Freezing one spin at a time: a lower bound for a C₁₄H₁₄ dication with one hexagon in the Hubbard model

The neutral parent is C₁₄H₁₄, with the SMILES C=CC(=C)c1cccc(C=C)c1C=C. Its 14 carbons, numbered in that order, have one π orbital each, and the 14 bonds are 1–2–3–4, 5–6–…–11, 12–13–14, 3–5, 5–12 and 9–12. The Hamiltonian is H = −Σ tᵢⱼhᵢⱼ + U Σ nᵢ↑nᵢ↓, where hᵢⱼ = Σσ (c†ᵢσ cⱼσ + h.c.) hops along a bond. The hopping tᵢⱼ is 1.1 on 1–2, 3–4, 10–11 and 13–14, 0.9 on 2–3, 3–5, 9–10 and 12–13, and 1 on the other bonds, with U = 1.

We bound E₀, the lowest energy of this finite lattice model with 12 π electrons, from below using only 14×14 matrices.

Bounds are rounded outwards (lower ones down, upper ones up), unless marked “about”. Gaps and percentages come from the printed numbers.

The Hückel levels are ±2.308, ±1.794, ±1.418, ±1.361, ±0.944, ±0.658 and ±0.590, so 12 free electrons close a shell below a gap of 0.068. Minimizing the one-body part and the interaction separately gives about −16.97. From above, the best determinant found, with Sᶻ = 1, gives −14.411 and a matrix-product state of bond dimension 200 gives E₀ ≤ −14.619, a correlation energy of 0.208.

Every multiplet has a state with six electrons of each spin. Write H = H↑ + H↓, where H↑ has the up spins' one-body terms and half of the interaction. The down electrons don't move in H↑ (a Falicov–Kimball model), so its minimum is found by freezing them on six atoms, raising those by 0.5, and filling the lowest six levels. H↓ has the same minimum. There are 3,003 patterns, and all were bounded in interval arithmetic in 0.3 s. These are the lowest eight and the highest two. A bond is cut if just one of its ends holds a frozen electron.

frozen on | equivalent patterns | bonds cut | moving electrons there | energy ≥
{1, 3, 4, 8, 12, 14} | 1 | 9 | 1.76 | −7.4872
{1, 3, 4, 6, 8, 14} | 1 | 8 | 1.74 | −7.4831
{1, 3, 4, 6, 12, 14} | 1 | 9 | 1.75 | −7.4810
{1, 3, 4, 6, 8, 12} | 1 | 10 | 1.76 | −7.4775
{1, 3, 4, 11, 12, 14} | 1 | 8 | 1.78 | −7.4731
{1, 4, 5, 8, 12, 14} | 1 | 9 | 1.82 | −7.4710
{1, 3, 4, 10, 12, 14} | 1 | 9 | 1.78 | −7.4695
{1, 4, 6, 8, 12, 14} | 1 | 10 | 1.77 | −7.4690
{2, 5, 6, 7, 10, 13} | 1 | 9 | 2.33 | −7.2070
{2, 7, 8, 9, 10, 13} | 1 | 7 | 2.33 | −7.2038

With {1, 3, 4, 8, 12, 14} frozen, the filled levels are −2.134, −1.592, −1.294, −1.209, −0.747 and −0.510, and the next is −0.195. Before rounding, the filled levels add up to the table's first energy, so E₀ ≥ 2×(−7.4872) = −14.9744. That closes 85% of the distance from −16.97 to the upper bound and leaves 171% of the correlation energy.

Nothing yet makes the frozen and the moving electrons share one density, as the two spins do at Sᶻ = 0 in any multiplet. Adding Σ wᵢ(nᵢ↑ − nᵢ↓) to H↑ and subtracting it from H↓ leaves H unchanged, and keeps the halves mirror images. A moving electron now pays wᵢ and a frozen one −wᵢ. The table gives densities per spin and atom for the pattern above, each rounded on its own, and tuned values of w, with w₁ = 0.

atom | frozen | moving | trial state | w
1 | 1 | 0.27 | 0.44 | 0
2 | 0 | 0.55 | 0.47 | 0.01
3 | 1 | 0.34 | 0.43 | 0
4 | 1 | 0.11 | 0.36 | −0.1
5 | 0 | 0.51 | 0.45 | 0
6 | 0 | 0.47 | 0.42 | −0.01
7 | 0 | 0.53 | 0.45 | 0
8 | 1 | 0.36 | 0.44 | −0.01
9 | 0 | 0.57 | 0.43 | −0.01
10 | 0 | 0.49 | 0.45 | 0
11 | 0 | 0.53 | 0.40 | −0.03
12 | 1 | 0.35 | 0.42 | −0.02
13 | 0 | 0.58 | 0.45 | 0
14 | 1 | 0.32 | 0.40 | −0.05

lowest patterns now | bonds cut | filled levels' sum ≥ | Σw over the pattern | energy ≥
{1, 6, 8, 9, 10, 11} | 5 | −7.4791 | −0.06 | −7.4191
{6, 7, 9, 11, 12, 14} | 8 | −7.5388 | −0.12 | −7.4188
{2, 6, 8, 9, 10, 11} | 6 | −7.4680 | −0.05 | −7.4180
{1, 5, 6, 8, 9, 11} | 8 | −7.4774 | −0.06 | −7.4174
{1, 6, 7, 9, 11, 12} | 8 | −7.4872 | −0.07 | −7.4172
{2, 6, 7, 9, 11, 12} | 9 | −7.4764 | −0.06 | −7.4164

So E₀ ≥ 2×(−7.4191) = −14.8382, and the gap shrinks by 38%, to 105% of the correlation energy. For other U and electron numbers N the same steps give:

U | N | a lowest pattern at w = 0 | bonds cut | E₀ ≥ | with tuned w | E₀ ≤ (determinant)
−4 | 12 | {2, 5, 7, 9, 11, 13} | 13 | −32.810 | −32.646 | −30.077
0.5 | 12 | {1, 3, 4, 8, 12, 14} | 9 | −15.911 | −15.828 | −15.656
2 | 12 | {1, 3, 4, 6, 8, 14} | 8 | −13.436 | −13.224 | −11.976
4 | 12 | {1, 3, 4, 6, 8, 14} | 8 | −11.358 | −11.028 | −8.191
8 | 12 | {1, 2, 4, 7, 11, 14} | 6 | −9.416 | −8.861 | −5.494
16 | 12 | {1, 2, 4, 7, 11, 14} | 6 | −8.199 | −7.568 | −4.435
1 | 10 | {1, 4, 6, 11, 14} | 6 | −14.459 | −14.153 | −13.799
1 | 14 | {2, 4, 5, 7, 9, 11, 13} | 14 | −15.055 | −15.055 | −14.645